12 particles with the Riesz repulsion 1/r⁹ in a periodic 3D cell

12 identical classical particles lie in a periodic cell of volume 12, which is a cube. They and their images interact by v(r) = 1/r⁹. Enclose e₀, the least value of the energy per particle e.

Bounds, including those on the frustration, are rounded outwards (lower ones down, upper ones up). Gaps come from the printed bounds.

The edges are 2.289, 2.289, 2.289, and the wave exp(2πik·x) with indices (n₁ n₂ n₃) has k² = q/5.241, where q = n₁² + n₂² + n₃². Take Ewald's split v = s + w with s = ∫ exp(−τr²) τ^(7/2) dτ/Γ(9/2) over τ > π, and let a hat denote the Fourier transform. Then e = b + ½ Σ s(r) + ½ Σ m ŵ(k). The first sum is over a particle's partners and images, averaged over particles, and the second over k ≠ 0, with m = |Σ exp(2πik·x)|²/144. The constant is b = [ŵ(0) − w(0)]/2 = 0.825. Both sums are nonnegative, so e₀ ≥ 0.82.

A Bravais lattice fits if its reciprocal basis has integer indices with determinant ±12. The best found are:
basis | q | first three r (partners) | ½ Σ s | ½ Σ m ŵ | e, at most
(1 −1 −2) (1 2 1) (2 −1 1) | 6, 6, 6 | 0.991 (2), 1.079 (2), 1.129 (4) | 1.54 | 0.25 | 2.62
(1 0 2) (1 −2 −1) (1 2 −1) | 5, 6, 6 | 1.027 (4), 1.079 (2), 1.145 (2) | 1.59 | 0.27 | 2.69
(1 0 2) (1 −2 0) (2 0 −2) | 5, 5, 8 | 0.935 (2), 1.145 (8), 1.322 (2) | 2.08 | 0.29 | 3.20
(1 0 2) (1 2 0) (2 −1 −1) | 5, 5, 6 | 0.935 (2), 1.045 (4), 1.322 (2) | 2.39 | 0.31 | 3.53
The best of 304 numerical descents is lower by 0.13. A particle's nearest partners average 8 at 1.07 and 4 at 1.28, and its verified energy gives e₀ ≤ 2.49.

Following Delsarte and Yudin, move a function g(x) = Σ g_k cos(2πk·x)/12 from the first sum to the second. Both stay nonnegative if g lies below s summed over images and g_k ≥ −ŵ(k), and the bound rises by [g₀ − g(0)]/2. Linear programs find g, and Taylor bounds on boxes prove the inequality. Gaps are relative to the 1.67 between b and the upper bound. Unused waves have g_k = 0, so their ½ Σ m ŵ is dropped, which is listed for the best trial on the same scale. The relaxed (dual) optimum can give an unused wave an impossible m ≤ −0.002, and the first with k² < 5.5 is named.
q up to | waves | lower bound | gap | dropped | violated | seconds
1 | 6 | 1.05 | 86% | 15% | m(1 1 0) = −0.22 | 0.2
3 | 26 | 1.84 | 39% | 15% | m(2 0 0) = −0.33 | 0.2
6 | 80 | 2.19 | 18% | 1.2% | m(3 1 1) = −0.21 | 0.3
12 | 178 | 2.33 | 9.6% | under 0.1% | m(3 2 0) = −0.098 | 0.4
19 | 364 | 2.36 | 7.8% | under 0.1% | m(4 2 0) = −0.074 | 0.9
25 | 514 | 2.37 | 7.2% | under 0.1% | – | 0.97
So 2.37 ≤ e₀ ≤ 2.49.

Some waves of the best certificate, with m averaged over those related by symmetry (uncertified; 0 means zero within the solvers' tolerance):
indices | number | q | k | ŵ | ŵ + g_k | m, relaxed | m, trial
(1 0 0) | 6 | 1 | 0.437 | 2.15 | 6.84 | 0 | 0
(1 1 0) | 12 | 2 | 0.618 | 0.993 | 3.03 | 0 | 0
(1 1 1) | 8 | 3 | 0.757 | 0.474 | 1.16 | 0 | 0
(2 0 0) | 6 | 4 | 0.874 | 0.231 | 0.334 | 0 | 0
(2 1 0) | 24 | 5 | 0.977 | 0.114 | 0 | 0.022 | 0
(2 1 1) | 24 | 6 | 1.070 | 0.0571 | 0 | 0.26 | 0.33
(2 2 0) | 12 | 8 | 1.235 | 0.0146 | 0 | 0.20 | 0.11
(2 2 1) | 24 | 9 | 1.310 | 0.00748 | 0 | 0.085 | 0
(3 0 0) | 6 | 9 | 1.310 | 0.00748 | 0 | 0.29 | 0
(4 2 0) | 24 | 20 | 1.953 | 5.86×10⁻⁶ | 0.0063 | 0 | 0.44
Over all waves, and from unrounded values, the trial's ½ Σ (ŵ + g_k) m is 39% of the gap, with 31% from (4 2 0), and its pairs' s − g is the rest.

The infinite fcc crystal has e = 2.208. This cell provably frustrates it, by between 0.16 and 0.29 per particle.